Temple and Lehmann bounds for the attractive Hellmann potential in the s wave

In the continuum in three dimensions, H = −½∇² + V(r) in atomic units, with V(r) = −(1 + 4e^(−r))/r. Bound the lowest level E with ℓ = 0, using N-term polynomials in r times r e^(−5r) or in r² times r e^(−7r²) as reduced radial functions. Errors are relative to the binding energy.

Bounds are rounded outwards (lower ones down, upper ones up), and Temple's parameter ρ is rounded down. Errors and the gap come from the printed numbers.

Temple's bound, E ≥ ⟨H⟩ − σ²/(ρ − ⟨H⟩) with σ² = ⟨H²⟩ − ⟨H⟩², follows from (H − E)(H − ρ) ≥ 0. It needs a ρ above ⟨H⟩ and no higher than the rest of this sector's spectrum. Interval arithmetic shows V ≥ −5/r. That Coulomb potential, a constant plus ½[−b/r] with b = 10, adds ½[−b²/(2n + 2)²] to that constant for n nodes. It therefore has its second level at ½[−(10/4)²] ≈ −3.125, so take ρ = −3.125. For reference, node counting gives −9.03465064 < E < −9.03465063. The tables give the N-term Ritz upper bound, that state's variance and Temple bound, and Lehmann's lower bound. Brackets give errors from the middle of the node count's interval.

For u = r e^(−5r), Hu/u = 4/r − 12.5 − 4e^(−r)/r. ⟨1/r⟩ = 5 and ⟨e^(−r)/r⟩ = 500/121 ≈ 4.1322314, so ⟨H⟩ ≈ −9.028926. The square is 16/r² − 100/r + 156.25 − 32e^(−r)/r² + 100e^(−r)/r + 16e^(−2r)/r², so ⟨H²⟩ ≈ 800.000000 − 500.000000 + 156.250000 − 1454.545455 + 413.223140 + 666.666667 ≈ 81.59435 and σ² ≈ 0.07285. Temple subtracts 0.07285/5.904 ≈ 0.01234.
With u normalized and ru added, the matrices of 1, H and H² are S ≈ [[1, 0.3], [0.3, 0.12]], H ≈ [[−9.02893, −2.75526], [−2.75526, −0.619616]] and G ≈ [[81.5944, 24.5042], [24.5042, 25.9628]]. From the unrounded entries, Ritz's equation is λ² + 1.664390λ − 66.56617 ≈ 0. Lehmann's bound, the best Temple bound in the span, is the root below ρ of det(G − ρH − λ(H − ρS)), here λ² − 52.21646λ − 553.6901 ≈ 0.
N | Ritz | its σ² | its Temple bound | Lehmann
1 | −9.0289 (0.064%) | 0.0729 | −9.0413 (0.074%) | −9.0413 (0.074%)
2 | −9.0333 (0.015%) | 0.143 | −9.058 (0.26%) | −9.0391 (0.049%)
3 | −9.03464987 (8.5×10⁻⁶%) | 0.000275 | −9.034697 (0.00051%) | −9.0346603 (0.00011%)
At N = 3, the Ritz state's innermost 1% of probability carries 85% of σ², and its outermost 1% carries 1%. The node count's ρ = −0.83 would take Lehmann's bound to −9.0346556 (0.000055%).

For u = r e^(−7r²), Hu/u = −1/r + 21 − 98r² − 4e^(−r)/r. ⟨1/r⟩ = 2√14/√π ≈ 4.222008, ⟨r²⟩ = 3/28 ≈ 0.1071429 and ⟨e^(−r)/r⟩ ≈ 3.356585, so ⟨H⟩ ≈ −7.14835. The square is 1/r² − 42/r + 441 + 196r − 4116r² + 9604r⁴ + 8e^(−r)/r² − 168e^(−r)/r + 784r e^(−r) + 16e^(−2r)/r², so ⟨H²⟩ ≈ 28.00 − 177.32 + 441.00 + 59.11 − 441.00 + 183.75 + 193.85 − 563.91 + 167.09 + 339.45 ≈ 230.0 and σ² ≈ 178.9. Temple subtracts 178.9/4.023 ≈ 44.47.
Adding r²u gives S ≈ [[1, 0.107143], [0.107143, 0.0191327]], H ≈ [[−7.14835, −0.77909], [−0.77909, −0.00722451]] and G ≈ [[230.021, 11.8814], [11.8814, 2.93]]. From the unrounded entries, Ritz's equation is λ² − 2.99964λ − 72.5641 ≈ 0. Lehmann's is λ² + 18.6201λ − 1258.57 ≈ 0.
N | Ritz | its σ² | its Temple bound | Lehmann
1 | −7.14 (21%) | 178.9 | −51.7 (472%) | −51.7 (472%)
2 | −7.14 (21%) | 176 | −51.0 (464%) | −46.0 (409%)
3 | −8.21 (9.1%) | 167.5 | −41.2 (356%) | −31.8 (252%)
4 | −8.25 (8.7%) | 174 | −42.3 (368%) | −31.1 (244%)
6 | −8.56 (5.3%) | 174 | −40.6 (349%) | −27.3 (202%)
8 | −8.70 (3.7%) | 171.6 | −39.5 (337%) | −25.6 (183%)
At N = 8 (1.1 s), the Ritz state's innermost 1% of probability carries 82% of σ², and its outermost 1% carries 1%.

With ρ = −3.125, the tables give at best −9.0346603 ≤ E ≤ −9.03464987, a gap of 0.00012%.